When does the tail 1/r³ − 1/r⁵ outside a hard core first bind in the s wave? Pointwise and averaged bounds

Take H = −∇² − g v(r) (ħ = 1, mass ½) in the continuum in three dimensions, with v(r) = 1/r³ − 1/r⁵ outside a hard core at r = 1, where the wavefunction vanishes. Bound states with ℓ = 0 appear at g = g₁, g₂, …. Write the radial function at zero energy as f/r, and bound g₁ by iterating from f₀ = 1. Compare the start 1 − 1/r⁴, and the case of ℓ = 1.

Bounds are rounded outwards (lower ones down, upper ones up), and Temple's parameter ρ is rounded down. Errors and gaps come from the printed numbers.

Let h = Gf be the bounded solution of −h″ = v f with h(1) = 0. G has a positive kernel and eigenvalues 1/gⱼ, so g₁ lies between the extremes of f/Gf for any positive f (Collatz–Wielandt). Put fₙ₊₁ = Gfₙ.

v f₀ = 1/r³ − 1/r⁵
f₁ = 5/12 − 1/(2r) + 1/(12r³)
f₀/f₁ has its minimum 1/(5/12) = 12/5 = 2.4 at r = ∞, and diverges at r = 1. Indeed f₀ − (12/5)f₁ = z(6 − z²)/5 ≥ 0, with z = 1/r.
v f₁ = 5/(12r³) − 1/(2r⁴) − 5/(12r⁵) + 7/(12r⁶) − 1/(12r⁸)
f₂ = 37/315 − 5/(24r) + 1/(12r²) + 5/(144r³) − 7/(240r⁴) + 1/(504r⁶)
f₁/f₂ has its minimum (5/12)/(37/315) = 525/148 ≈ 3.5473 at r = ∞, and has its maximum, from the slopes, (1/4)/(71/1680) = 420/71 ≈ 5.9155 at r = 1. Indeed f₁ − (525/148)f₂ = z(1 − z)(1698 − 402z − 685z² + 50z³ + 50z⁴)/7104 ≥ 0, with z = 1/r.
v f₂ = 37/(315r³) − 5/(24r⁴) − 43/(1260r⁵) + 35/(144r⁶) − 9/(80r⁷) − 5/(144r⁸) + 157/(5040r⁹) − 1/(504r¹¹)
f₃ = 371807/12700800 − 37/(630r) + 5/(144r²) + 43/(15120r³) − 7/(576r⁴) + 3/(800r⁵) + 5/(6048r⁶) − 157/(282240r⁷) + 1/(45360r⁹)
f₂/f₃ has its minimum (37/315)/(371807/12700800) = 1491840/371807 ≈ 4.0124 at r = ∞, and has its maximum, from the slopes, (71/1680)/(377/40320) = 1704/377 ≈ 4.5199 at r = 1. Then f₄ is found in the same way, but not written out.

G is symmetric, so aᵢ₊ⱼ = ∫₁^∞ v fᵢ fⱼ dr depends only on i + j, and each aₖ/aₖ₊₁ is a Rayleigh quotient above g₁.
a₀ = 1/2 − 1/4 = 1/4 = 0.25
a₁ = 5/24 − 1/6 − 5/48 + 7/60 − 1/84 = 71/1680 ≈ 0.04226190, a₀/a₁ = 420/71 ≈ 5.915493
a₂ = 37/630 − 5/72 − 43/5040 + 7/144 − 3/160 − 5/1008 + 157/40320 − 1/5040 = 377/40320 ≈ 0.009350198, a₁/a₂ = 1704/377 ≈ 4.519894
a₃ ≈ 0.0021663351, a₂/a₃ = 16981965/3934529 ≈ 4.316137
a₄ ≈ 0.00050741486, a₃/a₄ ≈ 4.269357

Temple's inequality needs a number ρ ≤ g₂. Here Tr G = ∫₁^∞ r v (1 − 1/r) dr = 5/12 ≈ 0.41667, so g₁ ≤ a₁/a₂ ≤ 4.52 gives g₂ ≥ 1/(5/12 − 1/4.52) ≥ 5.11. Likewise Tr G² = 103/1680 ≈ 0.061310 gives g₂ ≥ 8.99. With ρ = 8.99, g₁ ≥ (ρaₖ₊₁ − aₖ)/(ρaₖ₊₂ − aₖ₊₁) if the numerator is positive, and k = 0 gives about 0.129935/0.0417964. The row for fₙ gives the extremes of fₙ₋₁/fₙ, and then Temple's lower and Rayleigh's upper bound from the unrounded moments up to a₂ₙ, each pair with its relative gap.

iterate | least ratio | greatest | gap/g₁ | Temple | Rayleigh | gap/g₁
f₁ | 2.40 | none | open | 3.10 | 4.52 | 33%
f₂ | 3.54 | 5.92 | 56% | 4.227 | 4.270 | 1.0%
f₃ | 4.01 | 4.52 | 12% | 4.2508 | 4.2539 | 0.073%
f₄ | 4.176 | 4.317 | 3.3% | 4.25243 | 4.25268 | 0.0059%

A validated node count gives 4.252568 < g₁ < 4.252569, and g₂ ≈ 15.03. Measured from the middle of that interval, the last step divided the least ratio's error by 3.2 and Rayleigh's by 12. Knowing g₂ ≥ 15 would raise Temple's bound at f₂ to 4.2507, and cut its error from 0.60% to 0.044%.

Starting instead from f₀ = 1 − 1/r⁴:
v f₀ = 1/r³ − 1/r⁵ − 1/r⁷ + 1/r⁹
f₁ = 337/840 − 1/(2r) + 1/(12r³) + 1/(30r⁵) − 1/(56r⁷)
f₀/f₁ has its minimum 1/(337/840) = 840/337 ≈ 2.4926 at r = ∞, and has its maximum, from the slopes, 4/(5/24) = 96/5 = 19.2 at r = 1. Indeed f₀ − (840/337)f₁ = z(1 − z)(420 + 420z + 350z² + 13z³ − 15z⁴ − 15z⁵)/337 ≥ 0, with z = 1/r.
v f₁ = 337/(840r³) − 1/(2r⁴) − 337/(840r⁵) + 7/(12r⁶) − 1/(20r⁸) − 43/(840r¹⁰) + 1/(56r¹²)
f₂ = 74017/665280 − 337/(1680r) + 1/(12r²) + 337/(10080r³) − 7/(240r⁴) + 1/(840r⁶) + 43/(60480r⁸) − 1/(6160r¹⁰)
f₁/f₂ has its minimum (337/840)/(74017/665280) = 266904/74017 ≈ 3.6060 at r = ∞, and has its maximum, from the slopes, (5/24)/(13003/332640) = 69300/13003 ≈ 5.3295 at r = 1. Indeed f₁ − (266904/74017)f₂ = z(1 − z)(13886184 − 4797096z − 7111460z² − 572312z³ + 1500164z⁴ + 1233260z⁵ + 123005z⁶ − 36396z⁷ − 36396z⁸)/62174280 ≥ 0, with z = 1/r.
a₀ = 1/2 − 1/4 − 1/3 + 1/4 + 1/10 − 1/12 = 11/60 ≈ 0.1833333
a₁ = 313777/8648640 ≈ 0.03628050, a₀/a₁ = 1585584/313777 ≈ 5.053219
a₂ ≈ 0.008187851, a₁/a₂ ≈ 4.431016
So a₁/a₂ gives g₁ ≤ 4.44, an error of 4.4% instead of 6.3%, and f₁/f₂ lies between 3.60 and 5.33, a gap of 41% instead of 56%.

For ℓ = 1, the radial function is f/r², −h″ + 2h′/r = v f with h(1) = 0, and aᵢ₊ⱼ = ∫₁^∞ v fᵢ fⱼ dr/r². From f₀ = 1:
v f₀ = 1/r³ − 1/r⁵
f₁ = 7/36 − 1/(4r) + 1/(18r³)
f₀/f₁ has its minimum 1/(7/36) = 36/7 ≈ 5.1429 at r = ∞, and diverges at r = 1. Indeed f₀ − (36/7)f₁ = z(9 − 2z²)/7 ≥ 0, with z = 1/r.
v f₁ = 7/(36r³) − 1/(4r⁴) − 7/(36r⁵) + 11/(36r⁶) − 1/(18r⁸)
f₂ = 193/8505 − 7/(144r) + 1/(40r²) + 7/(648r³) − 11/(1008r⁴) + 1/(972r⁶)
f₁/f₂ has its minimum (7/36)/(193/8505) = 6615/772 ≈ 8.5687 at r = ∞, and has its maximum, from the slopes, (1/12)/(167/45360) = 3780/167 ≈ 22.635 at r = 1. Indeed f₁ − (6615/772)f₂ = z(1 − z)(18513 − 5301z − 9415z² + 980z³ + 980z⁴)/111168 ≥ 0, with z = 1/r.
a₀ = 1/4 − 1/6 = 1/12 ≈ 0.08333333
a₁ = 7/144 − 1/20 − 7/216 + 11/252 − 1/162 = 167/45360 ≈ 0.003681658, a₀/a₁ = 3780/167 ≈ 22.63473
a₂ = 113/466560 ≈ 0.0002421982, a₁/a₂ = 12024/791 ≈ 15.20101
a₃ ≈ 0.00001754443, a₂/a₃ = 106891785/7743059 ≈ 13.80485
a₄ ≈ 1.312679×10⁻⁶, a₃/a₄ ≈ 13.36536
Tr G³ = 168157/342921600 ≈ 0.00049037 and g₁ ≤ a₁/a₂ ≤ 15.21 allow ρ = 16.9. Temple's quotient at f₂ is about 0.0000543026/(4.63985×10⁻⁶), so the moments give 11.7 ≤ g₁ ≤ 13.37, while f₁/f₂ lies between 8.5 and 22.7. These gaps are 13% and 108% of the node count's g₁ ≈ 13.09.